Temple's inequality by Wick ordering in two dimensions

(a) A particle in two dimensions has H = −∇² + V with V = x⁴/10 + 2y⁴ + x² + xy/2 + 4y² (ħ²/2m = 1). E₀ is its lowest energy. Enclose E₀ from the mean and variance of H in a Gaussian.
(b) As in (a), with V = x⁴ + 2y⁴ + x² + xy/2 + 4y².

Bounds are rounded outwards (lower ones down, upper ones up), and energy variances are rounded up. Gaps and percentages come from the rounded numbers as printed.

(a) The ground state is unchanged by every reversal of coordinates that keeps V; let E₁ be the next such level. With V₀ = x² + 4y²,
  V − V₀ = (1/10)(x² − 5y²/2)² + 11y⁴/8 + (1/2)(xy + 1/2)² − 1/8
V₀'s first such excited state is the one that grows as x² times its Gaussian, at 1 + 2 + 2 + 2 = 7, so E₁ ≥ 7 − 1/8 = 55/8 = ρ. If E₁ ≥ ρ, then (H − E₀)(H − ρ) ≥ 0, so a state of mean energy η < ρ and variance σ² gives Temple's bounds η − σ²/(ρ − η) ≤ E₀ ≤ η.

If a Gaussian φ² gives x the variance α, the Wick powers :x²: = x² − α, :x³: = x³ − 3αx and :x⁴: = x⁴ − 6αx² + 3α² are orthogonal, with ⟨(:xⁿ:)²⟩ = n!αⁿ. Mixed powers are their products. In them, the constant term of Hφ/φ is η and the rest gives σ².

Take φ = e^(−x²/2 − 3y²/2), with variances (1/2, 1/6). Then
  Hφ/φ = x⁴/10 + 2y⁴ + xy/2 − 5y² + 4
    = (1/10):x⁴: + 2:y⁴: + (3/10):x²: + (1/2):xy: − 3:y²: + 409/120
  σ² = (1/10)²(3/2) + 2²(1/54) + (3/10)²(1/2) + (1/2)²(1/12) + 3²(1/18) ≤ 0.655
with 76% of that from :y²:. So η = 409/120 and E₀ ≥ 409/120 − 0.655/(55/8 − 409/120) = 20089/6240 > 3.219.

Take φ = e^(−7x²/12 − 5y²/4), with variances (3/7, 1/5). Then
  Hφ/φ = x⁴/10 + 2y⁴ − 13x²/36 + xy/2 − 9y²/4 + 11/3
    = (1/10):x⁴: + 2:y⁴: − (131/1260):x²: + (1/2):xy: + (3/20):y²: + 12337/3675
  σ² = (1/10)²(1944/2401) + 2²(24/625) + (131/1260)²(18/49) + (1/2)²(3/35) + (3/20)²(2/25) ≤ 0.189
with 81% of that from :y⁴:. So η = 12337/3675 and E₀ ≥ 12337/3675 − 0.189/(55/8 − 12337/3675) > 3.303.

So 3.303 ≤ E₀ ≤ 3.358, a gap of 1.6% of the zero-point energy. Numerically (uncertified) E₀ ≈ 3.3460. On the same scale the lower bounds 3.219 and 3.303 miss it by 3.8% and 1.3%, and the upper bounds 3.409 and 3.358 by 1.9% and 0.36%.

(b) With V₀ = 4x² + 4y²,
  V − V₀ = (x² − y²/2 − 3/2)² + (7/4)(y² − 3/7)² + (xy + 1/4)² − 295/112
V₀'s first such excited state is the one that grows as x² times its Gaussian, at 2 + 2 + 4 + 4 = 12, so E₁ ≥ 12 − 295/112 > 93/10 = ρ.

Take φ = e^(−x² − 3y²/2), with variances (1/4, 1/6). Then
  Hφ/φ = x⁴ + 2y⁴ − 3x² + xy/2 − 5y² + 5
    = :x⁴: + 2:y⁴: − (3/2):x²: + (1/2):xy: − 3:y²: + 181/48
  σ² = (3/32) + 2²(1/54) + (3/2)²(1/8) + (1/2)²(1/24) + 3²(1/18) ≤ 0.96
with 52% of that from :y²:. So η = 181/48 and E₀ ≥ 181/48 − 0.96/(93/10 − 181/48) > 3.597.

Take φ = e^(−5x²/6 − 5y²/4), with variances (3/10, 1/5). Then
  Hφ/φ = x⁴ + 2y⁴ − 16x²/9 + xy/2 − 9y²/4 + 25/6
    = :x⁴: + 2:y⁴: + (1/45):x²: + (1/2):xy: + (3/20):y²: + 277/75
  σ² = (243/1250) + 2²(24/625) + (1/45)²(9/50) + (1/2)²(3/50) + (3/20)²(2/25) ≤ 0.365
with 53% of that from :x⁴:. So η = 277/75 and E₀ ≥ 277/75 − 0.365/(93/10 − 277/75) > 3.628.

So 3.628 ≤ E₀ ≤ 3.694, a gap of 1.8% of the zero-point energy. Numerically (uncertified) E₀ ≈ 3.6743. On the same scale the lower bounds 3.597 and 3.628 miss it by 2.1% and 1.3%, and the upper bounds 3.771 and 3.694 by 2.6% and 0.54%.